One qubit and three modes with rotating-wave, anisotropic and transverse coupling

With Pauli matrices X, Y, Z and untruncated oscillators a, b and c, in units of a's quantum,
H = Z + a†a + 0.5b†b + 0.5c†c + [(0.6X − 0.6iY)a† + h.c.] + [(0.5X − 0.25iY)b† + h.c.] + 0.4X(c + c†).
Bound the ground energy E from below, by sums of squares and by constraints on the ground state's moments.

Bounds are rounded outwards (lower ones down, upper ones up). Gaps and percentages come from the printed numbers, unless stated otherwise.

H is real and commutes with Z(−1)^(a†a + b†b + c†c). A Ritz state with up to 16 quanta gives E ≤ −1.4396069, which is S ≈ 0.440 below the uncoupled level at −1.000. Dropping the squares A†A with A = 0.6X − 0.6iY + a, 0.5A†A with A = X − 0.5iY + b and 0.5A†A with A = 0.8X + c leaves −1.665 − 0.22Z, so E ≥ −1.8850, a gap of 1.0 S.

Any other squares A†A may be dropped too, if what remains acts on the qubit alone. Letting A combine a, a†, b, b†, c, c† and qubit operators of the same symmetry gives −1.6808, closing 46% of that gap. Further terms in A, the best pair first, with the runners-up in brackets:
Za and Za†: −1.5194, 82% closed (in their place, the pair with Zb would reach about −1.5235 and that with Zc −1.5603).
Zb and Zb†: −1.4741, 92% closed (in their place, the pair with Zc would reach about −1.4853).
Zc and Zc†: −1.4662, 94% closed.

Pruned and rounded, such a certificate is H = R + Σ Qᵢⱼvᵢ†vⱼ, with Q positive semidefinite and given by its lower triangle:
v = (X, iY, b, b†, c, c†, Za, Za†),
Q = [0.954; −0.5, 0.499; 0.44, −0.245, 0.479; 0.06, 0.005, 0, 0.021; 0.369, −0.035, −0.011, 0.032, 0.482; 0.031, −0.035, −0.032, 0.011, 0, 0.018; −0.476, 0.594, −0.028, −0.017, −0.01, −0.097, 0.953; 0.124, 0.006, 0.017, 0.028, 0.097, 0.01, 0, 0.047].
Expanding reproduces H's terms with oscillators, for example:
Xa: 0.594 + 0.006 = 0.6
iYa: 0.476 + 0.124 = 0.6
Xb: 0.44 + 0.06 = 0.5
iYb: 0.245 + 0.005 = 0.25
Xc: 0.369 + 0.031 = 0.4
a†a: 0.953 + 0.047 = 1
b†b: 0.479 + 0.021 = 0.5
c†c: 0.482 + 0.018 = 0.5
iYc: 0.035 − 0.035 = 0
bc: −0.032 + 0.032 = 0
What remains is R = −1.539, so E ≥ −1.539. This short version closes 78% of the first gap.

Allowing every A that is linear in the oscillators is the same as minimizing ⟨H⟩ over moments of degree 2 with all ⟨A†A⟩ ≥ 0, and gives −1.4662. An eigenstate also has ⟨[H, O]⟩ = 0, which that optimum violates. Of the most violated cases, these four gain most, with shares from unrounded bounds:
[H, Xb] = −0.5 − 0.25Z − 0.5Xb + 2iYb + 1.2(Zab − Za†b) + 0.5(Zb² − Zb†b) has the mean 0.084. Imposed alone, it closes 9.5% of what is left.
[H, Xc] = −0.4 − 0.5Xc + 2iYc + 1.2(Zac − Za†c) + 0.5(Zbc − Zb†c) has the mean 0.061. Imposed alone, it closes 6.4% of what is left.
[H, Xa] = −0.6 − 0.6Z − Xa + 2iYa + 1.2(Za² − Za†a) + 0.5(Zab − Zb†a) has the mean 0.072. Imposed alone, it closes 4.4% of what is left.
[H, iYc] = −0.4Z + 2Xc − 0.5iYc − 1.2(Zac + Za†c) − Zbc − Zb†c − 0.8(Zc² + Zc†c) has the mean −0.087. Imposed alone, it closes 1.7% of what is left.
A ground state has ⟨O†[H, O]⟩ ≥ 0 as well, since O cannot lower its energy. The cases that limit the fourth moments are
O = a²: ⟨1.2Xa†²a − 1.2iYa†²a + 2a†²a²⟩ ≤ 0.
O = ab: ⟨0.5Xa†b†a − 0.25iYa†b†a + 0.6Xa†b†b − 0.6iYa†b†b + 1.5a†b†ab⟩ ≤ 0.
O = ac: ⟨0.4Xa†c†a + 0.6Xa†c†c − 0.6iYa†c†c + 1.5a†c†ac⟩ ≤ 0.
O = b²: ⟨Xb†²b − 0.5iYb†²b + b†²b²⟩ ≤ 0.
O = bc: ⟨0.4Xb†c†b + 0.5Xb†c†c − 0.25iYb†c†c + b†c†bc⟩ ≤ 0.
O = c²: ⟨0.8Xc†²c + c†²c²⟩ ≤ 0.

In the table O runs over the products whose commutator fits the degree, and ⟨Oᵢ†[H, Oⱼ]⟩ is a positive matrix.
constraints | moments | lower bound | gap/S | time
degree 2: squares | 31 | −1.4662 | 0.060 | 10 ms
and [H, O] | 31 | −1.4591 | 0.044 | 10 ms
and O†[H, O] | 31 | −1.4591 | 0.044 | 30 ms
degree 4: squares alone | 219 | −1.4662 | 0.060 | 0.1 s
and O†[H, O] for O = a², ab, ac, b², bc, c² | 219 | −1.4441 | 0.010 | 0.1 s
and [H, O] | 219 | −1.4416 | 0.0045 | 0.1 s
and O†[H, O] | 219 | −1.4396149 | 1.8e-5 | 0.3 s
Squares of degree 4 alone gain nothing, as their quartic terms cannot cancel. The solver's residuals are bounded with the ground state's ‖aᵏψ‖ ≤ 1.2ᵏ, ‖bᵏψ‖ ≤ 1.5ᵏ and ‖cᵏψ‖ ≤ 0.8ᵏ, which follow from taking those powers for O. Maximizing ⟨H⟩ under the last row's constraints gives E ≤ −1.4312 with no trial state.

With ⟨H⟩ held below the Ritz bound, the sixth row encloses these moments of the equal mixture of ground states:
moment | first row's optimum (uncertified) | proved
⟨Z⟩ | −0.274 | [−0.37, −0.34]
⟨Xa⟩ | −0.512 | [−0.470, −0.461]
⟨iYa⟩ | −0.181 | [−0.14, −0.12]
⟨Xb⟩ | −0.832 | [−0.79, −0.77]
⟨iYb⟩ | −0.141 | [−0.08, −0.06]
⟨Xc⟩ | −0.650 | [−0.64, −0.62]
⟨a²⟩ | 0.198 | [0.197, 0.205]
⟨a†a⟩ | 0.384 | [0.32, 0.34]
⟨b†b⟩ | 0.866 | [0.76, 0.79]